Laser alignment of 4-chloropyridine at 30 GW/cm²

Treat 4-chloropyridine (SMILES Clc1ccncc1) as a rigid rotor with polarizabilities 15.16, 12.49 and 6.97 Å³ along its principal axes of inertia a, b and c (B3LYP/def2-SVPD), in a linearly polarized, nonresonant laser. With no angular momentum about the polarization, a state is a function of the polarization's direction n = (x, y, z) in that frame. In GHz, with L = −i n×∇ on the unit sphere, rounded rotational constants, a coupling of 0.3163 per Å³·GW/cm² and an isotropic shift dropped,

H = 6 L_x² + 1.56 L_y² + 1.24 L_z² − 77.7x² − 52.4y².

Ignoring nuclear spin, bound the ground level E, the distance δ to the lowest level that is odd under n → −n, and the alignment ⟨x²⟩. All claims are about this model, not about experiment.

Bounds, including derived ones, are rounded outwards (lower ones down, upper ones up). Percentages come from the printed numbers.

Write X = x², Y = y² and Z = z², so that X + Y + Z = 1. Since ‖(iL_x − w·yz)ψ‖² ≥ 0, L_x² ≥ w(Z − Y) − w²YZ for any real w, and cyclically for the other axes. The choices w = (−1.7, 6.1, −4.46) give

6 L_x² ≥ −10.2(Z − Y) − 17.34YZ,
1.56 L_y² ≥ 9.516(X − Z) − 58.0476ZX,
1.24 L_z² ≥ −5.5304(Y − X) − 24.665584XY,

so H ≥ U ≈ −62.654X − 47.73Y − 19.716Z − 17.34YZ − 58.048ZX − 24.666XY. A quadratic on a triangle is lowest at a corner, or at a stationary point of an edge or of the inside. The corners give −62.654, −47.730 and −19.716, and the stationary points −63.637 at (0.87, 0, 0.13), −63.616 at (0.803, 0.197, 0) and −63.698 at (0.827, 0.099, 0.075). Hence E ≥ −63.70, where the potential alone gives −77.7.

The table shows what each square is worth, with the other w's optimized again. If the w's add to zero, U is the local energy of the exponential of a quadratic form, as in Barta's method. Slack is the distance to the best upper bound below, −62.443906606, relative to the zero-point energy 15.3.

choice | bound | slack
all three free | −63.70 | 8.2%
sum zero: (−1.67, 6.1, −4.43) | −63.70 | 8.2%
without 6 L_x² | −64.13 | 11%
without 1.56 L_y² | −70.28 | 51%
without 1.24 L_z² | −66.86 | 29%

Here the third free parameter gains almost nothing over Barta's form.

From above, |x|⁵ has ⟨x²⟩ = 11/13 and energy 2.8·25/9 − 77.7·11/13 − 52.4/13, so E ≤ −61.99, too high by 3.0% of the zero-point energy. To converge, keep the spherical harmonics of one parity up to degree J (Ritz's upper bound), and among the rest replace the potential by −77.7. That lowers H and leaves only degree J + 2 coupled, while higher degrees lie above 1.24(J + 4)(J + 5) − 77.7.

J (even, odd) | E | odd level | δ | time
0, 1 | [−78, −43] | [−73, −54] | [−30, 24] | 10 ms
2, 3 | [−66.5, −59.6] | [−63.4, −61.5] | [−3.8, 5.0] | 10 ms
4, 5 | [−62.58, −62.24] | [−62.447, −62.391] | [−0.21, 0.19] | 10 ms
6, 7 | [−62.4459, −62.4384] | [−62.42911, −62.42826] | [0.0092, 0.0177] | 20 ms
8, 9 | [−62.443922, −62.443840] | [−62.4289289, −62.4289221] | [0.014911, 0.015000] | 20 ms
10, 11 | [−62.44390668, −62.44390619] | [−62.428927804, −62.428927772] | [0.0149783, 0.0149790] | 40 ms
12, 13 | [−62.443906610, −62.443906606] | [−62.428927800, −62.428927797] | [0.0149788, 0.0149789] | 50 ms

This passes the three squares at J = 4. Without the laser δ would be 2.8, so it is now 0.0053 of that. E is concave in the coefficient 77.7 of −x², with slope −⟨x²⟩. It is at least −61.7853 at 76.9 and −63.104 at 78.5, and at most −62.4439 midway. So (−61.7853 + 62.4439)/0.8 ≤ ⟨x²⟩ ≤ (−62.4439 + 63.104)/0.8, and the a axis of 4-chloropyridine has 0.8232 ≤ ⟨x²⟩ ≤ 0.8252. The last Ritz state has means (0.824, 0.1, 0.075) for (X, Y, Z), uncertified.

Gaps and ratios use the printed bounds unless stated. Intermediate decimals and uncertified values are each rounded from full precision.